Sums of squares for the gap of a 6-state chain with a matrix-product ground state

On an infinite chain with the states |0⟩, |1⟩, |2⟩, |3⟩, |4⟩, |5⟩, Ω has amplitudes ⋯A(s₁)A(s₂)⋯, where
A(0) = [[0,1,0], [0,0,2], [0,0,0]]
A(1) = [[2,0,0], [0,1,0], [0,0,1]]
A(2) = [[0,0,1], [0,0,0], [0,0,0]]
A(3) = [[0,0,0], [0,0,0], [1,0,0]]
A(4) = [[0,0,0], [1,0,0], [0,2,0]]
A(5) = [[1,0,0], [0,1,0], [0,0,1]]
In H = Σhᵢ, each h = P₁ + P₂ + P₃ + 2P₄ + P₅ + 2P₆ acts on 2 adjacent sites. The P's project on the spans of these vectors:
P₁: |02⟩; |20⟩; |22⟩; |33⟩; |34⟩; |43⟩
P₂: |00⟩ − |12⟩; |21⟩ − |25⟩; |21⟩ − |52⟩; |00⟩ − |25⟩ − |52⟩
P₃: |01⟩ − |05⟩; |01⟩ − |50⟩; |10⟩ − |24⟩ − 2|42⟩; |05⟩ − 2|10⟩ + |24⟩ + |50⟩
P₄: |14⟩ − |45⟩; |14⟩ − |54⟩; |03⟩ + 2|30⟩ − |41⟩; 2|30⟩ + |41⟩ − |45⟩ − |54⟩
P₅: |15⟩ − |51⟩; |15⟩ − |23⟩ − |55⟩; |11⟩ − |15⟩ − |23⟩ − |51⟩ + |55⟩; |23⟩ − 3|32⟩ + |40⟩ − |55⟩; |04⟩ + 2|11⟩ − 2|15⟩ + 2|23⟩ + |32⟩ + |40⟩ − 2|51⟩ − 3|55⟩
P₆: |13⟩ − |35⟩; |13⟩ − |53⟩; |31⟩ − |44⟩; |31⟩ − |35⟩ − |53⟩
Bound the bulk gap Δ.

All bounds are rounded outwards (lower ones down, upper ones up). The percentage after “at least” comes from the printed bounds, and is rounded down.

The entries of A(s₁)A(s₂) give the 2-site states that occur in Ω:
(1,1): |04⟩ + 4|11⟩ + 2|15⟩ + |23⟩ + 2|51⟩ + |55⟩
(1,2): |01⟩ + |05⟩ + 2|10⟩ + 2|24⟩ + |50⟩
(1,3): 2|00⟩ + 2|12⟩ + |21⟩ + |25⟩ + |52⟩
(2,1): 2|03⟩ + |14⟩ + 2|41⟩ + |45⟩ + |54⟩
(2,2): 4|04⟩ + |11⟩ + |15⟩ + |40⟩ + |51⟩ + |55⟩
(2,3): 2|01⟩ + 2|05⟩ + 2|10⟩ + |42⟩ + 2|50⟩
(3,1): |13⟩ + 2|31⟩ + |35⟩ + 2|44⟩ + |53⟩
(3,2): 2|14⟩ + |30⟩ + 2|41⟩ + 2|45⟩ + 2|54⟩
(3,3): |11⟩ + |15⟩ + |32⟩ + 4|40⟩ + |51⟩ + |55⟩
They span 9 of 36 dimensions. Products of length 2 span all 3×3 matrices and 3 sites have exactly 9 zero-energy states. So on any longer stretch those differ only by their end indices, and Ω is the infinite chain's only one.

The transfer map E(X) = ΣA(s)XA(s)ᵀ is [[5,1,1], [1,2,4], [1,4,2]] on X₁₁,X₂₂,X₃₃, [[3,2], [2,2]] on X₁₂,X₂₃ (likewise transposed) and 3 on X₁₃ (likewise transposed). From (x + 2)(x − 3)²(x − 4)(x − 7)(x² − 5x + 2)² = 0 its top eigenvalue is λ = 7, with left eigenvector L = diag(1, 1, 1) and right R = diag(1, 1, 1). The next in modulus is 4.562, so the correlation length is 2.34.

One site has density matrix [[5,0,0,0,0,0], [0,6,0,0,0,4], [0,0,1,0,0,0], [0,0,0,1,0,0], [0,0,0,0,5,0], [0,4,0,0,0,3]]/21. A single mode Σₓe^(ikx)(Oₓ − ⟨O⟩)Ω is orthogonal to Ω, so Δ is at most its energy f/S, where f and S are the Fourier sums over all x of ⟨O₀†HOₓ⟩ and of the connected Cₓ = ⟨O₀†Oₓ⟩. The 9 best distinct bounds from the |s⟩⟨t|, with k the best multiple of π/2 or π/3 for each O:
O | ⟨O⟩ | C₀, C₁, C₂ | f | k | S | Δ ≤
|0⟩⟨0| | 5/21 | 80/441, −13/441, 8/441 | 0.154 − 0.0305 cos k | π | 758/2695 | 0.656
|0⟩⟨1| | 0 | 2/7, 2/49, 26/1029 | 0.3192 − 0.06473 cos k | 0 | 43/84 | 0.498
|0⟩⟨2| | 0 | 1/21, 0, 4/1029 | 0.04039 − (76/4263) cos k | 0 | 1/14 | 0.316
|0⟩⟨4| | 0 | 5/21, 4/147, 4/343 | 0.266 − 0.0310 cos k | 0 | 1/3 | 0.705
|0⟩⟨5| | 0 | 1/7, 5/147, 19/1029 | 0.140 + 0.000218 cos k | 0 | 53/168 | 0.445
|1⟩⟨1| | 2/7 | 10/49, 2/49, 8/343 | 0.326 − 0.0722 cos k | 0 | 58/147 | 0.644
|1⟩⟨3| | 0 | 1/21, 2/147, 2/343 | 0.0469 − 0.00453 cos k | 0 | 2/21 | 0.445
|1⟩⟨4| | 0 | 5/21, 2/49, 26/1029 | 0.31025 − 0.059526 cos k | 0 | 13/28 | 0.541
|4⟩⟨3| | 0 | 1/21, 0, 4/1029 | 0.05673 − (152/4263) cos k | 0 | 1/14 | 0.296
Optimizing a plane wave of one tensor B that replaces the A's on 1, 2 sites (45, 270 parameters, 0.2 s) gives Δ ≤ 0.0787, 0.0690 at k = 0.

Lower bounds. Let εₘ be the least nonzero level of m consecutive terms with open ends. Terms more than 1 apart commute, so their products are ≥ 0, and ‖h‖ ≤ 2. Squaring the block and adding its translates, as Knabe did, then gives Δ ≥ (mεₘ − 2)/(m − 1), which no length below makes positive. More flexibly, a semidefinite program makes Σᵢⱼhᵢhⱼ/(m − |i − j|) − γΣhᵢ/m + Y⊗1 − 1⊗Y ≥ 0 on the block, where Y acts on the excited states of m − 1 terms, within each class of strings that they connect. Over all translates Y cancels and only distant products are missing, so H² ≥ γH and Δ ≥ γ.
m | largest matrix | εₘ ≥ | unknowns in Y | γ | seconds
2 | 38 | 0.1138 | 61 | fails (≈ −0.68) | 0.1
3 | 196 | 0.1103 | 2678 | fails (≈ −0.028) | 9

So Δ ≤ 0.0690, and none of these lower bounds is positive. The level ε₃ exceeds Δ by at least 59%. A ring of 5 sites has gap 0.0607 (uncertified).